Testing six moments of four fermion modes

The c are fermion operators, and n = c†c. Does any state have these means?
  (a) ⟨n₁n₄⟩ = 0.05, ⟨n₂n₃⟩ = 0.2, ⟨n₂n₄⟩ = 0.45, ⟨n₂c†₃c₄⟩ = −0.2, ⟨n₄c†₁c₂⟩ = 0.15, ⟨c†₁c†₄c₃c₂⟩ = 0
  (b) ⟨n₁n₄⟩ = 0.05, ⟨n₂n₃⟩ = 0.45, ⟨n₂n₄⟩ = 0.2, ⟨n₂c†₃c₄⟩ = 0.2, ⟨n₄c†₁c₂⟩ = −0.1, ⟨c†₁c†₄c₃c₂⟩ = 0.05
  (c) ⟨n₁n₄⟩ = 0.46, ⟨n₂n₃⟩ = 0.36, ⟨n₂n₄⟩ = 0.44, ⟨n₂c†₃c₄⟩ = −0.08, ⟨n₄c†₁c₂⟩ = 0.22, ⟨c†₁c†₄c₃c₂⟩ = 0.36
  (d) ⟨n₁n₄⟩ = 0.05, ⟨n₂n₃⟩ = 0.05, ⟨n₂n₄⟩ = 0.3, ⟨n₂c†₃c₄⟩ = 0.1, ⟨n₄c†₁c₂⟩ = −0.1, ⟨c†₁c†₄c₃c₂⟩ = 0.05

(a) For A = x₁·c₄c₁ + x₂·c₃c₂ + x₃·c₄c₂ with real x, every state has ⟨A†A⟩ = xᵀMx ≥ 0 (the D condition). Here Mᵢⱼ is the real part of ⟨Oᵢ†Oⱼ⟩, for the operators O in A. The given means are real, so the adjoint of each operator has the same mean:
  M₁₁ = ⟨n₁n₄⟩; M₁₂ = ⟨c†₁c†₄c₃c₂⟩; M₁₃ = ⟨n₄c†₁c₂⟩
  M₂₂ = ⟨n₂n₃⟩; M₂₃ = ⟨n₂c†₃c₄⟩
  M₃₃ = ⟨n₂n₄⟩
With the given numbers, M = [[0.05, 0, 0.15], [0, 0.2, −0.2], [0.15, −0.2, 0.45]]. No principal 2 × 2 minor is negative. Completing squares,
  20xᵀMx = (x₁ + 3x₃)² + 4(x₂ − x₃)² − 4x₃².

The squared forms are independent, so a negative coefficient makes xᵀMx negative for some x, and no state has these means. For example, A = 2c₄c₁ − c₃c₂ − c₄c₂ demands 4⟨n₁n₄⟩ + ⟨n₂n₃⟩ + ⟨n₂n₄⟩ + 2⟨n₂c†₃c₄⟩ − 4⟨n₄c†₁c₂⟩ − 4⟨c†₁c†₄c₃c₂⟩ ≥ 0, but 4·0.05 + 0.2 + 0.45 + 2·(−0.2) − 4·0.15 = −0.15.

(b) With the given numbers, M = [[0.05, 0.05, −0.1], [0.05, 0.45, 0.2], [−0.1, 0.2, 0.2]]. Completing squares,
  20xᵀMx = (x₁ + x₂ − 2x₃)² + (1/2)(4x₂ + 3x₃)² − (9/2)x₃².

No state has these means: A = 2c₄c₁ − c₃c₂ + c₄c₂ demands 4⟨n₁n₄⟩ + ⟨n₂n₃⟩ + ⟨n₂n₄⟩ − 2⟨n₂c†₃c₄⟩ + 4⟨n₄c†₁c₂⟩ − 4⟨c†₁c†₄c₃c₂⟩ ≥ 0, but 4·0.05 + 0.45 + 0.2 − 2·0.2 + 4·(−0.1) − 4·0.05 = −0.15.

(c) With the given numbers, M = [[0.46, 0.36, 0.22], [0.36, 0.36, −0.08], [0.22, −0.08, 0.44]]. Completing squares,
  50xᵀMx = (2/9)(9x₁ + 9x₂ − 2x₃)² + 5(x₁ + 3x₃)² − (215/9)x₃².

No state has these means: A = c₄c₁ − c₃c₂ − c₄c₂ demands ⟨n₁n₄⟩ + ⟨n₂n₃⟩ + ⟨n₂n₄⟩ + 2⟨n₂c†₃c₄⟩ − 2⟨n₄c†₁c₂⟩ − 2⟨c†₁c†₄c₃c₂⟩ ≥ 0, but 0.46 + 0.36 + 0.44 + 2·(−0.08) − 2·0.22 − 2·0.36 = −0.06.

(d) With the given numbers, M = [[0.05, 0.05, −0.1], [0.05, 0.05, 0.1], [−0.1, 0.1, 0.3]]. Completing squares,
  20xᵀMx = (x₁ + x₂ − 2x₃)² + 2(2x₂ + x₃)² − 8x₂².

No state has these means: A = c₄c₁ − c₃c₂ + c₄c₂ demands ⟨n₁n₄⟩ + ⟨n₂n₃⟩ + ⟨n₂n₄⟩ − 2⟨n₂c†₃c₄⟩ + 2⟨n₄c†₁c₂⟩ − 2⟨c†₁c†₄c₃c₂⟩ ≥ 0, but 0.05 + 0.05 + 0.3 − 2·0.1 + 2·(−0.1) − 2·0.05 = −0.1.